A donor in a flat parabolic wire and a perpendicular magnetic field

The confinement has ω_x = 4, and B = 4 lies along z. In effective atomic units and without spin, H = ½(p + A)² + 8x² − 1/r, with A = (0, 4x). Enclose E, the lowest level with even parity under (x, y) → (−x, −y), in the 2D continuum.

Bounds, including intermediate ones, are rounded outwards (lower ones down, upper ones up). Gaps and percentages come from the printed numbers.

Expanded, H = H₀ − 1/r with H₀ = ½p² + 16x² + 4x p_y. Its normal modes have Ω⁴ − 32Ω² = 0, or Ω = 0 and 5.6569. So its spectrum in the sector starts at E₀ ≈ 2.828.

By the diamagnetic inequality, 0.41(p + A)² − 1/r ≥ −2/0.82. The rest of H is at least 0.921, so E ≥ −1.519. Giving 0.245p² to the attraction puts its level n = 1/2 at −2/0.49. Then H₀ − 0.245p² has Ω⁴ − 16.32Ω² = 0, or Ω = 0 and 4.0398, so it's at least 2.019. Together, E ≥ −2.063. From above, the trial function e^(−λr) with n, m = 1/2, 0 has ⟨H⟩ = 0.5λ² − 2λ + 12/λ², and λ = 2.9 gives E ≤ −0.168.

To prove E ≥ ε, show that H − ε has no negative eigenvalue. For a share t of the kinetic energy, write H − ε = [t(p² + λ²)/2 − 1/r] + W. The bracket is diagonal in the Sturmians, which are Coulomb functions with the common exponent λ and ⟨1/r⟩ = 1. Its entries are tλn − 1, with n = radial nodes + |m| + ½, so only the first few are negative. If W ≥ 0, then W ≥ WP(PWP)⁻¹PW for any projector P (Aronszajn), and with P on a few Sturmians that leaves a finite matrix. For one function φ, with w = ⟨s, Wφ⟩ on each Sturmian s, the determinant changes sign, so that one negative eigenvalue is lifted, if ⟨φ, Wφ⟩ + Σw²/(tλn − 1) < 0. Sturmians left out of a table have w = 0.

Take t = 0.478, λ = 3.5 and ε = −0.9. Then H₀ − 0.239p² has Ω⁴ − 16.704Ω² = 0, or Ω = 0 and 4.087, so it's at least 2.0435. That is at least ε + tλ²/2 = 2.02775, so W ≥ 0. For the single Sturmian φ with n, m = 1/2, 0,
  Wφ = [0.9135/r − 5.225 + 16x² + 4x p_y]φ.
The table has each operator's element between s and φ at λ = 1. By scaling, w is their sum with the weights −5.225/3.5 ≈ −1.4929, 16/3.5³ ≈ 0.37318 and 4/3.5 ≈ 1.1429, plus 0.9135 for s = φ.
s (n, m) | overlap | x² | x p_y | w | tλn − 1 | w²/(tλn − 1)
1/2, 0 | 1/2 | 3/8 | 0 | 0.3070 | −0.1635 | −0.5764
3/2, 0 | −1/2 | −9/8 | 0 | 0.3266 | 1.5095 | 0.07066
5/2, 0 | 0 | 9/8 | 0 | 0.4198 | 3.1825 | 0.05538
5/2, 2 | 0 | 5√6/16 | √6/8 | 0.6356 | 3.1825 | 0.1269
5/2, −2 | 0 | 5√6/16 | −√6/8 | −0.06428 | 3.1825 | 0.0013
7/2, 0 | 0 | −3/8 | 0 | −0.1399 | 4.8555 | 0.004031
7/2, 2 | 0 | −√30/16 | 0 | −0.1277 | 4.8555 | 0.003359
7/2, −2 | 0 | −√30/16 | 0 | −0.1277 | 4.8555 | 0.003359
The last column and ⟨φ, Wφ⟩ = 0.3070 add up to −0.0044 < 0. That lifts the bracket's only negative entry, so E ≥ −0.9.

Now P takes all Sturmians with n ≤ N. The upper bound is Rayleigh–Ritz's in the same shells, with its own λ, and both are checked in interval arithmetic.
N | functions | λ | t | lower | upper | gap/binding | seconds, given λ
1/2 | 1 | 3.5 | 0.478 | −0.90 | −0.16 | 0.20 | 0.01
3/2 | 2 | 3.5 | 0.474 | −0.853 | −0.38 | 0.13 | 0.01
5/2 | 5 | 4 | 0.38 | −0.821 | −0.706 | 0.032 | 0.01
9/2 | 13 | 4 | 0.378 | −0.804 | −0.777 | 0.0075 | 0.02
13/2 | 25 | 5 | 0.258 | −0.7936 | −0.7879 | 0.0016 | 0.02
19/2 | 50 | 5 | 0.258 | −0.78996 | −0.78930 | 1.8e-4 | 0.03
27/2 | 98 | 6 | 0.185 | −0.789520 | −0.7894898 | 8.3e-6 | 0.05
39/2 | 200 | 8 | 0.1 | −0.78949605 | −0.78949554 | 1.4e-7 | 0.07
With E₀ ≈ 2.828427125, the binding energy obeys 3.61792266 ≤ E₀ − E ≤ 3.61792318, and relative gaps use its lower end. The earlier lower bounds fall short of the best upper one by 20% (diamagnetic inequality), 35% (shared kinetic energy) and 3.1% (one-function projection). For a host like GaN (mass 0.22, permittivity 9.5) the energy unit is 66.3 meV, so this level lies about 240 meV below E₀ at 504 T.

Perturbation theory from −2 adds 3 at first order, and −9.9375 (|m| = 0) and −6.0625 (|m| = 2) at second order. Its total, −15.0, is below the best lower bound by 393% of the binding energy.

Keeping only the lowest angular momenta, at N = 19/2 and the same λ, with t searched afresh:
max abs(m) | its weight in ψ at N = 39/2 (uncertified) | lower | upper
0 | 0.9697 | −0.91 | −0.41
2 | 0.0280 | −0.810 | −0.749
4 | 0.0020 | −0.7942 | −0.7837
6 | 2.1e-4 | −0.7907 | −0.78855

The best Ritz function's moments (uncertified), with the first trial's in brackets, are ⟨1/r⟩ ≈ 5.15 (5.80), ⟨x²⟩ ≈ 0.0693 (0.0892), ⟨y²⟩ ≈ 0.109 (0.0892) and ⟨L_z⟩ ≈ 0.0605 (0).

Other levels, bounded the same way:
sector | level | lower | upper | level − E ≥ | ≤
odd m | 1 | 2.1142 | 2.1146 | 2.9036 | 2.9041

Varying a factor on the confining frequencies:
factor | E₀ | binding at least | at most
0.3 | 2.088 | 3.4714 | 3.4715
0.7 | 2.441 | 3.5360 | 3.5361
1 | 2.828 | 3.6179 | 3.6180
1.4 | 3.441 | 3.7502 | 3.7503